Lower bounds from spin-reflection positivity for a 2×4 ladder in the attractive Hubbard model

The eight sites have one orbital each, and the 10 bonds are 1–2–3–4, 5–6–7–8, 1–5, 2–6, 3–7 and 4–8. The Hamiltonian is H = −t Σ hᵢⱼ + U Σ nᵢ↑nᵢ↓, where hᵢⱼ = Σσ (c†ᵢσ cⱼσ + h.c.) hops along a bond. Here t = 1 and U = −8, so energies are in units of t.

E(N) is the lowest energy of this finite lattice model with N electrons. We certify E(4) and its even neighbours.

Bounds are rounded outwards (lower ones down, upper ones up), unless marked ≈. Differences and percentages come from the printed numbers, and errors marked < are rounded up.

Every multiplet of 4 electrons has a state with two of each spin. Its amplitudes form a 28×28 matrix W, indexed by the up and down occupations a and b. H acts as L(W) = TW + WT + D∘W, where T is the one-body operator for two spinless fermions, ∘ multiplies entries and D(a, b) = −8a·b. So D is minus a Gram matrix.

Replacing a Hermitian W by |W| can't raise that term and changes no other, so some lowest state has W₀ ⪰ 0 (Lieb). If W ≻ 0 and L(W) ⪰ eW, then E(4) tr(W₀W) = tr(W₀L(W)) ≥ e tr(W₀W). This matrix form of Barta's bound needs only 28×28 factorizations for 784 amplitudes. The one-electron levels are ±2.618, ±1.618, ±0.618 and ±0.382. W = 1 has L(W) = 2T − 16, so the lowest two give e ≈ 2×(−4.236) − 16 = −24.472. The best determinant found gives −17.49050 and a converged Lanczos vector −18.25579. Errors below are measured from the latter, as shares of the correlation energy between the two, 0.76529.

The matrix exp(−βT) is a number-projected BCS state, and multiplying its entries by exp(−gD), a Gutzwiller factor, keeps it positive. With tr W² = 1 and δ = 10⁻⁷ added to the diagonal, the largest e and the Rayleigh quotient bracket E(4) (a dash is below −100):

β | g = 0 | g = 0.05 | g = 0.1 | g = 0.2 | g = 0.3
0.1 | [−21.6, −17.34] | [−22.5, −16.9] | [−23.1, −16.6] | [−23.8, −16.3] | [−24.2, −16.1]
0.2 | [−19.6, −17.96] | [−20.8, −17.64] | [−21.8, −17.2] | [−23.2, −16.6] | [−23.9, −16.2]
0.3 | [−25.7, −18.00] | [−19.5, −18.00] | [−20.7, −17.65] | [−22.5, −16.8] | [−23.6, −16.4]
0.5 | [−56, −17.1] | [−23.1, −18.05] | [−18.99, −18.08] | [−21.4, −17.31] | [−22.9, −16.6]
1 | [–, −14.7] | [−36, −16.8] | [−22.2, −17.94] | [−19.9, −17.80] | [−21.8, −17.0]
2 | [–, −13.0] | [−44, −15.3] | [−27.9, −17.0] | [−21.8, −17.86] | [−22.0, −17.1]

The best lower bound here, at β = 0.5 and g = 0.1, errs by 96%, and the best upper bound, at the same point, by 23%. Lanczos vectors grown from W = 1 needn't be positive, so δ is tuned for their lower bounds.

steps | least eigenvalue of W | δ | E(4) ≥ | error | E(4) ≤ | error
4 | 0.05 | 0.03 | −18.83 | 75% | −18.118 | 18%
8 | 0.01 | 0.03 | −18.66 | 53% | −18.239 | 2.2%
12 | 0.02 | 0.003 | −18.36 | 14% | −18.25498 | 0.11%
16 | 0.02 | 3×10⁻⁴ | −18.277 | 2.8% | −18.25577 | 0.0026%
24 | 0.02 | 3×10⁻⁵ | −18.2575 | 0.22% | −18.25579 | <0.002%

After 48 Lanczos steps, W's eigenvalues begin 0.538, 0.388, 0.325, 0.271 and 0.266. With δ = 10⁻⁷ it proves −18.25581 ≤ E(4) ≤ −18.25579, in 0.01 s. Other sectors go the same way.

N | size of W | free electrons | E(N) ≥ | E(N) ≤ | E(N) − E(N − 2)
2 | 8 | −5.236 | −9.3568 | −9.3567 | –
4 | 28 | −8.472 | −18.2559 | −18.2557 | [−8.8992, −8.8989]
6 | 56 | −9.708 | −26.7743 | −26.7742 | [−8.5186, −8.5183]
8 | 70 | −10.472 | −35.0260 | −35.0259 | [−8.2518, −8.2516]

So at N = 4 the next pair costs 0.3803 to 0.3809 more than the last, against 2.000 for free electrons.